Coupled CH₃ and CD₃ tops in 1-chloro-2-methylpropane

In 1-chloro-2-methylpropane (SMILES CC(C)CCl), with the dihedral Cl–C–C–H near 180°, top 1 is a CH₃ on C and top 2 a CD₃ on C. Let φᵢ be top i's angle from the potential's minimum, right-handed about the bond that points out to it. With pᵢ = −i∂/∂φᵢ, yᵢ = 1 − cos 3φᵢ and sᵢ = sin 3φᵢ, the model on the torus is, in cm⁻¹,

H = 5.35p₁² + 2.72p₂² − 0.06p₁p₂ + 564y₁ + 564y₂ + 63y₁y₂ − 87s₁s₂.

The potential was fitted to MP2/def2-TZVP energies of relaxed structures (rms error 6 cm⁻¹), and the kinetic terms come from the moments of inertia; the rounded numbers define H. Each pᵢ is conserved modulo 3. Let E(σ₁,σ₂) be the lowest level with pᵢ ≡ σᵢ, and bound E(0,0), E(1,0), E(0,1), E(1,1) and E(1,−1) well enough to order them. All claims are about this model, not about experiment.

Bounds, including derived ones and the separated tops' levels, are rounded outwards (lower ones down, upper ones up), unless marked ≈. The percentage comes from the printed numbers.

First separate the tops, using −0.06p₁p₂ ≥ −0.03(p₁² + p₂²), 63y₁y₂ ≥ 0 and −87s₁s₂ ≥ −43.5(s₁² + s₂²). Then H ≥ h₁ + h₂, with h₁ = 5.32p₁² + 564y₁ − 43.5s₁² and h₂ = 2.69p₂² + 564y₂ − 43.5s₂². Plane waves with a bounded tail give their two lowest levels from below: h₁ has 105.279 and 312.146 for σ = 0, and 105.279 and 312.145 for σ = ±1; h₂ has 75.22 and 223.94 for σ = 0, and 75.22 and 223.94 for σ = ±1. The sum of the two tops' lowest levels bounds a sector's lowest level. The smaller sum with one top excited, β, bounds its next level.

In every sector the separable bound is 180.499, and β = 329.219.

Against the upper bound E(0,0) ≤ 195.033195 found below, this is 14.5 too low (7.4% of E(0,0), in 400 ms), whereas the product state closest to the last Ritz vector below gives E(0,0) ≤ 195.44, 0.41 higher. Switching on one coupling at a time (uncertified), −0.06p₁p₂ moves the level by −0.0014 and leaves a slack of 0.75; 63y₁y₂ moves the level by 0.48 and leaves a slack of 0.48; −87s₁s₂ moves the level by −0.46 and leaves a slack of 13.

In waves with pᵢ = σᵢ + 3kᵢ, the diagonal is the kinetic energy plus 1191, and the elements for a step in (p₁, p₂) are −313.5 for ±(3, 0), −313.5 for ±(0, 3), 37.5 for ±(3, 3) and −6 for ±(3, −3). Keep |kᵢ| ≤ M. The Ritz vector's mean and variance, evaluated exactly, go into Temple's inequality with β. In the table it first beats the separable bound at M = 4, where it is 195.429 − 398.24/(329.219 − 195.429) ≈ 192.45 for E(0,0). Differences between sectors are taken before the levels' bounds are rounded.

M | E(0,0) | E(1,0) − E(0,0) | E(0,1) − E(0,0) | E(1,1) − E(1,−1) | time
1 | no bound | no bound | no bound | no bound | –
2 | [44, 228] | [−191, 186] | [−187, 185] | [−199, 199] | 20 ms
3 | [173, 200] | [−28, 27] | [−28, 27] | [−31, 31] | 30 ms
4 | [192.4, 195.5] | [−3.3, 3.1] | [−3.5, 3.1] | [−3.9, 3.9] | 50 ms
5 | [194.83, 195.06] | [−0.24, 0.22] | [−0.30, 0.23] | [−0.32, 0.32] | 80 ms
6 | [195.023, 195.035] | [−0.011, 0.011] | [−0.016, 0.011] | [−0.017, 0.017] | 100 ms
7 | [195.03291, 195.03322] | [−0.00030, 0.00032] | [−0.00054, 0.00033] | [−0.0006, 0.0006] | 200 ms
8 | [195.033188, 195.033195] | [0.2×10⁻⁵, 1.5×10⁻⁵] | [−1.2×10⁻⁵, 0.7×10⁻⁵] | [−1.3×10⁻⁵, 1.3×10⁻⁵] | 200 ms
9 | [195.033194, 195.033195] | [8.60×10⁻⁶, 8.78×10⁻⁶] | [−1.8×10⁻⁷, 1.0×10⁻⁷] | [−1.9×10⁻⁷, 1.9×10⁻⁷] | 300 ms
10 | [195.033194, 195.033195] | [8.6892×10⁻⁶, 8.6909×10⁻⁶] | [1.0×10⁻⁹, 3.8×10⁻⁹] | [−2.0×10⁻⁹, 2.0×10⁻⁹] | 400 ms
11 | [195.033194, 195.033195] | [8.6900×10⁻⁶, 8.6901×10⁻⁶] | [2.930×10⁻⁹, 2.952×10⁻⁹] | [−1.6×10⁻¹¹, 1.6×10⁻¹¹] | 500 ms
12 | [195.033194, 195.033195] | [8.6900×10⁻⁶, 8.6901×10⁻⁶] | [2.9452×10⁻⁹, 2.9455×10⁻⁹] | [−9×10⁻¹⁴, 9×10⁻¹⁴] | 700 ms
13 | [195.033194, 195.033195] | [8.6900×10⁻⁶, 8.6901×10⁻⁶] | [2.9453×10⁻⁹, 2.9454×10⁻⁹] | [−5.0×10⁻¹⁶, 2.1×10⁻¹⁶] | 800 ms

The sign of E(1,0) − E(0,0) is fixed at M = 8, the sign of E(0,1) − E(0,0) is fixed at M = 10 and the sign of E(1,1) − E(1,−1) stays open. The splitting E(1,0) − E(0,0) is 260.51 to 260.53 kHz. For independent tops the splittings would add; here the mean of E(1,±1) departs from that by an amount in [−1.2×10⁻¹⁶, 7.9×10⁻¹⁶].

Gaps and ratios use the printed bounds unless stated. Intermediate decimals and uncertified values are each rounded from full precision. The conclusions use the row M = 13.